Casimir inequalities for the spin-1 Heisenberg asymmetric sawtooth chain

Each cell n ∈ ℤ has spins aₙ and bₙ of length 1 (ħ = 1), and

H = Σₙ [4 aₙ·bₙ + 2 bₙ·aₙ₊₁ + aₙ·aₙ₊₁].

Bound the ground-state energy per cell, e, in exact rationals by adding angular momenta.

Bounds and percentage ranges are rounded outwards (lower ends down, upper ends up). The gap and percentages come from the printed bounds.

Averaged over n, let x = ⟨aₙ·bₙ⟩, y = ⟨bₙ·aₙ₊₁⟩ and z = ⟨aₙ·aₙ₊₁⟩, so that e = 4x + 2y + z. A block here is two groups of spins, with one coupling inside each and one between them. The pairs in a group of total length A add up to [A(A + 1) − Σs(s + 1)]/2, and groups of lengths A ≥ B have a scalar product in [−B(A + 1), AB]. A block's lowest level is a linear inequality on the means, and a linear program combines these.

Single bonds give x ≥ −2, y ≥ −2 and z ≥ −2, so e ≥ −8 − 4 − 2 = −14.

Blocks of three spins:
- With a₁ + a₂ of length 0, 1 or 2, 2 b₁·(a₁ + a₂) + a₁·a₂ is at least 0 − 2 = −2, −4 − 1 = −5 or −6 + 1 = −5, so 2x + 2y + z ≥ −5 (the last optimum had −10).
Then e = 2x + (2x + 2y + z) ≥ −4 − 5 = −9. An optimal point is x = −2, y = −1, z = 1. Such blocks of four, five or six gain nothing in x, y and z alone.

All two-group blocks of up to six among seven consecutive spins (ordered a₁, b₁, a₂, …), with 12 unknowns, stay at −9.

From above, take products of blocks in which two groups at full length are coupled to their least total spin. The projection theorem gives the moments, and a bond between blocks has their product. Periods of 1, 2, 3 and 4 cells were searched.
- Single spins, repeated every cell: point a₁ up and b₁ down. Then x = −1, y = −1 and z = 1, so e ≤ −5.
- Pairs, repeated every cell: couple a₁ with b₁ to a singlet, so that ⟨a₁·b₁⟩ = −2. Then x = −2, y = 0 and z = 0, so e ≤ −8.
- Up to five spins: nothing lower was found.

Numerically, locally translation-invariant density matrices on 7 spins certify e ≥ −8.250 (0.4 s for the best cluster tried), and a matrix-product state of bond dimension 32 certifies e ≤ −8.221 (0.5 s). The gap between the rational bounds −9 and −8 is 1.00, about 12% of |e| ≈ 8.221. By the numerical bounds, the rational lower bound's own error is 75 to 78% of that gap.

The matrix-product state has x = −1.919, y = −0.478 and z = 0.410 (uncertified). Its excess over −9 is the sum of each inequality's slack times its multiplier:

inequality | slack | multiplier | product
x ≥ −2 | 0.081 | 2 | 0.162
2x + 2y + z ≥ −5 | 0.616 | 1 | 0.616

These products, from the rounded means, add up to 0.778.

With coupling J on the z bonds, e = 4x + 2y + Jz. Other blocks then matter too:
- a₁·a₂ ≤ 1×1, so z ≤ 1.
- With a₁ + b₁ of length 0, 1 or 2, a₂·(a₁ + b₁) + 2 a₁·b₁ is at least 0 − 4 = −4, −2 − 2 = −4 or −3 + 2 = −1, so 2x + y + z ≥ −4.
- With b₁ + a₂ of length 0, 1 or 2, 2 a₁·(b₁ + a₂) + b₁·a₂ is at least 0 − 2 = −2, −4 − 1 = −5 or −6 + 1 = −5, so 2x + y + 2z ≥ −5.
- a₂·(a₁ + a₃) ≥ −1×(2 + 1), so z ≥ −3/2.

J | optimal x, y, z | e ≥
0 to 2 | −2, −1, 1 | −10 + J
2 to 4 | −1, −1, −1 | −6 − J
4 to 16 | −1, 0, −3/2 | −4 − (3/2)J